Free energy of the Ising ferromagnet on a two-dimensional net with coordination 4 and 6

The infinite net has sites A and B in each cell (x,y). The bonds are A–A(0,1), A–B(0,−1), A–B(0,1), A–B(−1,−1), A–B(−1,1) and their translates, where a bare letter means cell 0. Each site has a spin + or −, and δᵢⱼ is 1 for equal spins and 0 otherwise. The Boltzmann weight has a factor (5/3)^δᵢⱼ for each bond. Up to a shift of the energy's zero, that is H = −ΣJσᵢσⱼ with βJ = 0.255. Z sums these weights on a box of N sites with free boundaries. Bound p = lim (ln Z)/N, which is −βf per site.

Bounds are rounded outwards (lower ones down, upper ones up). Gaps and percentages come from the printed numbers, unless stated otherwise.

Give the states +, − independent probabilities (8/9, 1/9) on A; (5/6, 1/6) on B. By Gibbs–Bogoliubov, p is at least any state's entropy plus its mean log weight, here 0.3997 + (311/162) ln(5/3), so p ≥ 1.3803.

Order the sites by y, then x, then letter, and write the weight as a product of one factor W per site, which depends on that site and on a few earlier ones, its shield. Summing over the last site turns its W into a number R(shield), and so on backwards, so each site multiplies Z by between min R and max R. Moving a positive factor from some sites in one W to their translates in another leaves p unchanged, and can make R more even. Each site is numbered 0, and its shield 1, 2, … is the first k of its list, but always includes those before the semicolon, with which it interacts.
A: B(0,−1), A(0,−1), B(−1,−1); B(−1,0), A(−1,0), A(1,−1), B(1,−1), B(−2,0), A(−2,0), A(2,−1), B(2,−1), B(−3,0)
B: A(1,−1), A(0,−1); A, B(−1,0), B(1,−1), A(2,−1), B(0,−1), A(−1,0), B(−2,0), B(2,−1), A(3,−1), A(−2,0)
Shield states are listed up to reversing all spins.

With nothing moved, only the sites that interact with site 0 matter.
A: W = (5/3)^(δ₀₁ + δ₀₂ + δ₀₃), so R(+++) = 125/27 + 1 = 152/27, R(++−) = R(+−+) = R(+−−) = 25/9 + 5/3 = 40/9.
B: W = (5/3)^(δ₀₁ + δ₀₂), so R(++) = 25/9 + 1 = 34/9, R(+−) = 2×5/3 = 10/3.
Hence 40/9 × 10/3 ≤ e^(2p) ≤ 152/27 × 34/9, and 1.347 ≤ p ≤ 1.529.

At k = 4, move factors from 2,3 of A to 0,4 of A; 1,2 of A to 0,3 of B and 1,3 of A to 0,4 of B.
A: W = (5/3)^(δ₀₁ + δ₀₂ + δ₀₃) · (9/8)^(δ₀₄ − δ₁₂ − δ₁₃ − δ₂₃), so R(++++) = 3.658 + 0.702 = 4.360, R(+++−) = 3.252 + 0.790 = 4.042, R(++−+) = R(+−++) = R(+−−−) = 2.778 + 1.481 = 4.259, R(++−−) = R(+−+−) = R(+−−+) = 2.469 + 1.667 = 4.136.
B: W = (5/3)^(δ₀₁ + δ₀₂) · (9/8)^(δ₀₃ + δ₀₄), so R(++++) = 225/64 + 1 = 289/64, R(+++−) = R(++−+) = 25/8 + 9/8 = 17/4, R(++−−) = 25/9 + 81/64 = 2329/576, R(+−++) = R(+−−−) = 135/64 + 5/3 = 725/192, R(+−+−) = R(+−−+) = 2×15/8 = 15/4.
Hence, rounding outwards, 4.041 × 15/4 ≤ e^(2p) ≤ 4.361 × 289/64, and 1.359 ≤ p ≤ 1.491.

At k = 5, move factors from 2,3 of A to 0,4 of A; 3,5 of A to 1,0 of A; 1,2 of A to 0,3 of B; 1,3 of A to 0,4 of B; 1,2 of B to 0,5 of A and 2,4 of B to 1,0 of B.
A: W = (5/3)^(δ₀₁ + δ₀₂ + δ₀₃) · (9/8)^(δ₀₄ − δ₂₃) · (20/19)^(δ₀₁ − δ₃₅) · (10/11)^δ₁₂ · (15/17)^δ₁₃ · (8/7)^δ₀₅, so R(+++++) = 4.921, R(++++−) = 4.724, R(+++−+) = 4.535, R(+++−−) = 4.391, R(++−++) = 3.418 + 1.515 = 4.933, R(++−+−) = 4.486, R(++−−+) = 4.742, R(++−−−) = 4.376, R(+−+++) = 4.548, R(+−++−) = 4.583, R(+−+−+) = 4.373, R(+−+−−) = 4.471, R(+−−++) = 4.474, R(+−−+−) = 1.66667 + 2.68078 ≈ 4.347, R(+−−−+) = 4.560, R(+−−−−) = 4.497.
B: W = (5/3)^(δ₀₁ + δ₀₂) · (11/10)^δ₀₃ · (17/15)^δ₀₄ · (7/8)^δ₁₂ · (20/19)^(δ₀₁ − δ₂₄), so R(+++++) = R(++++−) = 3.030 + 0.831 = 3.861, R(+++−+) = R(+++−−) = 3.806, R(++−++) = R(++−+−) = 3.669, R(++−−+) = R(++−−−) = 3.649, R(+−+++) = R(+−++−) = 3.854, R(+−+−+) = R(+−+−−) = 1.8333 + 1.7944 ≈ 3.628, R(+−−++) = R(+−−+−) = 3.822, R(+−−−+) = R(+−−−−) = 3.641.
Hence, rounding outwards, 4.347 × 3.627 ≤ e^(2p) ≤ 4.933 × 3.862, and 1.378 ≤ p ≤ 1.474.

Next, arbitrary moved factors are optimized for each side separately, the lower one by a local search. The upper bound is then the Markov entropy decomposition, which replaces the entropy per site by that of a site given its shield. Gaps are relative to Δ = p − 1.3317, the gain over uniformly random states, which is 0.0929 at the midpoint of the best bounds.
k | shield states | p ≥ | p ≤ | gap/Δ | time
2 | 6 | 1.394 | 1.529 | 145% | 0.09 s
3 | 8 | 1.396 | 1.488 | 99.0% | 0.1 s
4 | 16 | 1.403 | 1.468 | 70% | 0.1 s
5 | 32 | 1.407 | 1.453 | 50% | 0.2 s
6 | 64 | 1.410 | 1.444 | 37% | 0.2 s
8 | 256 | 1.416 | 1.432 | 17% | 0.4 s
10 | 1,024 | 1.4201 | 1.4288 | 9.4% | 3 s
12 | 4,096 | 1.4221 | 1.4270 | 5.3% | 7 s

The Bethe approximation, 1.4128, lies 10% of Δ below the best lower bound. At k = 8, the upper bound is 1.529 with nothing moved, no better with one-site factors, 1.435 with pairs, no better with triples and 1.432 with four-site factors, as with all factors. Leaving one site that doesn't interact with site 0 out of a k = 8 shield raises the unrounded upper bound by these shares of Δ: for A, B(−1,0) 22%, A(−1,0) 30%, A(1,−1) 13%, B(1,−1) 5.0%, B(−2,0) 1.2%; for B, A 22%, B(−1,0) 26%, B(1,−1) 7.4%, A(2,−1) 4.8%, B(0,−1) 7.7%, A(−1,0) 1.5%.

The local distribution that attains the k = 12 upper bound has, uncertified, ⟨δᵢⱼ⟩ = 0.687, against 0.768 in the product state. With the weight (5/3)^(δᵢⱼ) changed to w^(δᵢⱼ), w = 50/33 gives p ≤ 1.2712 and w = 11/6 gives p ≤ 1.6020. As p is convex in ln w, with slope (5/2)⟨δᵢⱼ⟩, chords to p ≥ 1.4221 prove 0.63 ≤ ⟨δᵢⱼ⟩ ≤ 0.76, averaged over bonds. For the entropy s = p − (5/2)⟨δᵢⱼ⟩ ln(5/3) that means 0.45 ≤ s ≤ 0.63, out of ln 2 = 0.693.